A bulk donor with Rashba coupling, in a Zeeman field

In effective atomic units, H = ½p² + 0.6(σ_xp_y − σ_yp_x) − 0.05σ_z − 1/r, with Pauli matrices σ. Enclose E, the lowest level with J_z = L_z + σ_z/2 = 3/2 and odd parity in z, in the 3D continuum.

Bounds, including intermediate ones, are rounded outwards (lower ones down, upper ones up), and each ε up to which W ≥ 0 is proved is rounded down. Gaps and percentages come from the printed numbers.

Without the attraction, H₀ has the lowest band ½p² − √((0.6p_y)² + (0.6p_x)² + 0.05²). At its minimum the spin makes an angle with the field whose cosine is 5/36, and the energy is E₀ = −0.6²/2 − 0.05²/0.72 ≈ −0.18347.

Absorbing the coupling into a matrix gauge field costs at most (0.36 + 0.36)/2, so the diamagnetic inequality in z > 0 gives E ≥ −0.125 − 0.36 − 0.05 = −0.535. Giving 0.175p² to the attraction puts its lowest level in this sector, n = 3, at −(1/18)/0.35. Then the band of H₀ − 0.175p² starts at −0.6²/1.3 − 0.65·0.05²/0.72 ≥ −0.2792. Together, E ≥ −0.4380. From above, the trial function r² e^(−λr) with nℓ, m, spin = 3d, 1, ↑ has ⟨H⟩ = 0.5λ² − (1/3)λ − 0.05, and λ = 0.33 gives E ≤ −0.1055.

To prove E ≥ ε, show that H − ε has no negative eigenvalue. For a share t of the kinetic energy, write H − ε = [t(p² + λ²)/2 − 1/r] + W. The bracket is diagonal in the Sturmians, which are Coulomb functions with the common exponent λ and ⟨1/r⟩ = 1. Its entries are tλn − 1, with n = radial nodes + ℓ + 1, so only the first few are negative. If W ≥ 0, then W ≥ WP(PWP)⁻¹PW for any projector P (Aronszajn), and with P on a few Sturmians that leaves a finite matrix. For one function φ, with w = ⟨s, Wφ⟩ on each Sturmian s, the determinant changes sign, so that one negative eigenvalue is lifted, if ⟨φ, Wφ⟩ + Σw²/(tλn − 1) < 0. Sturmians left out of a table have w = 0.

Take t = 0.32, λ = 0.9 and ε = −0.397. Then the band of H₀ − 0.16p² starts at −0.6²/1.36 − 0.68·0.05²/0.72 ≥ −0.26707. That is at least ε + tλ²/2 = −0.2674, so W ≥ 0. For the single Sturmian φ with nℓ, m, spin = 3d, 1, ↑,
  Wφ = [1.836/r − 0.008 + 0.6(σ_xp_y − σ_yp_x) − 0.05σ_z]φ.
The table has each operator's element between s and φ at λ = 1. By scaling, w is their sum with the weights −0.008/0.9 ≈ −0.0088889, 0.6 and −0.05/0.9 ≈ −0.055556, plus 1.836 for s = φ.
s (nℓ, m, spin) | overlap | σ_xp_y − σ_yp_x | σ_z | w | tλn − 1 | w²/(tλn − 1)
3d, 1, ↑ | 3 | 0 | 3 | 1.643 | −0.136 | −19.85
4d, 1, ↑ | −√6/2 | 0 | −√6/2 | 0.07893 | 0.152 | 0.04099
4f, 2, ↓ | 0 | −√6 | 0 | −1.470 | 0.152 | 14.22
The last column and ⟨φ, Wφ⟩ = 1.643 add up to −3.9 < 0. That lifts the bracket's only negative entry, so E ≥ −0.397.

Now P takes all Sturmians with n ≤ N. The upper bound is Rayleigh–Ritz's in the same shells, with its own λ, and both are checked in interval arithmetic.
N | functions | λ | t | lower | upper | gap/binding | seconds, given λ
3 | 1 | 0.85 | 0.34 | −0.398 | −0.10 | 2.4 | 0.01
4 | 3 | 0.85 | 0.28 | −0.354 | −0.266 | 0.69 | 0.009
5 | 6 | 0.8 | 0.27 | −0.336 | −0.288 | 0.38 | 0.009
7 | 15 | 0.8 | 0.236 | −0.3144 | −0.3068 | 0.060 | 0.01
9 | 28 | 0.8 | 0.23 | −0.31057 | −0.30971 | 0.0068 | 0.01
12 | 55 | 0.8 | 0.23 | −0.3101287 | −0.310107 | 1.7e-4 | 0.01
16 | 105 | 0.8 | 0.23 | −0.310118931 | −0.310118792 | 1.1e-6 | 0.02
22 | 210 | 0.8 | 0.23 | −0.310118873202 | −0.310118873152 | 3.9e-10 | 0.05
λ and t are only roughly tuned in each row, so a row can do worse than an earlier bound. With E₀ = −1321/7200, the binding energy obeys 0.126646650929 ≤ E₀ − E ≤ 0.126646650980, and relative gaps use its lower end. The earlier lower bounds fall short of the best upper one by 178% (diamagnetic inequality), 101% (shared kinetic energy) and 69% (one-function projection).

Perturbation theory from −1/18 adds −0.05 at first order, and −0.72 (ℓ = 3) at second order. Its total, −0.826, is below the best lower bound by 407% of the binding energy.

Keeping only the lowest angular momenta, at N = 12 and the same λ, with t searched afresh:
max ℓ | its weight in ψ at N = 22 (uncertified) | lower | upper
2 | 0.4044 | −0.399 | −0.10
3 | 0.3285 | −0.356 | −0.272
4 | 0.1543 | −0.336 | −0.291
5 | 0.0723 | −0.3192 | −0.3044
6 | 0.0263 | −0.3139 | −0.3076

At N = 12 and λ = 0.8, a small t leaves more Sturmians with tλn < 1, and a large t makes W ≥ 0 fail sooner:
t | 1/(tλ) | W ≥ 0 is proved up to ε = | lower
0.02 | 62.5 | −0.1935 | none found
0.06 | 20.8 | −0.2140 | none found
0.1 | 12.5 | −0.2352 | −0.322
0.23 | 5.43 | −0.3101 | −0.3101287
0.46 | 2.72 | −0.4825 | −0.483

The best Ritz function's moments (uncertified), with the first trial's in brackets, are ⟨1/r⟩ ≈ 0.202 (0.110), ⟨r⟩ ≈ 5.70 (10.6), ⟨σ_xp_y − σ_yp_x⟩ ≈ −0.668 (0) and ⟨σ_z⟩ ≈ 0.177 (1.00).

Other levels, bounded the same way:
sector | level | lower | upper | level − E ≥ | ≤
J_z = 1/2, even in z | 1 | −0.82088 | −0.82087 | −0.51077 | −0.51075
J_z = −1/2, even in z | 1 | −0.77535 | −0.77534 | −0.46524 | −0.46522
J_z = 3/2, even in z | 1 | −0.45357 | −0.45354 | −0.14346 | −0.14342

The sector's lowest level of H + gσ_z is concave in g, and its slope is the mean ⟨σ_z⟩. So the chords between lower bounds at ±g and E ≤ −0.310118873152 enclose that mean.
g | lower at g | lower at −g | mean ≥ | ≤
0.01 | −0.308477225970 | −0.312018038659 | 0.164 | 0.190
0.002 | −0.309769904882 | −0.310478142961 | 0.1744 | 0.1797
0.0002 | −0.310083512649 | −0.310154336769 | 0.17680 | 0.17732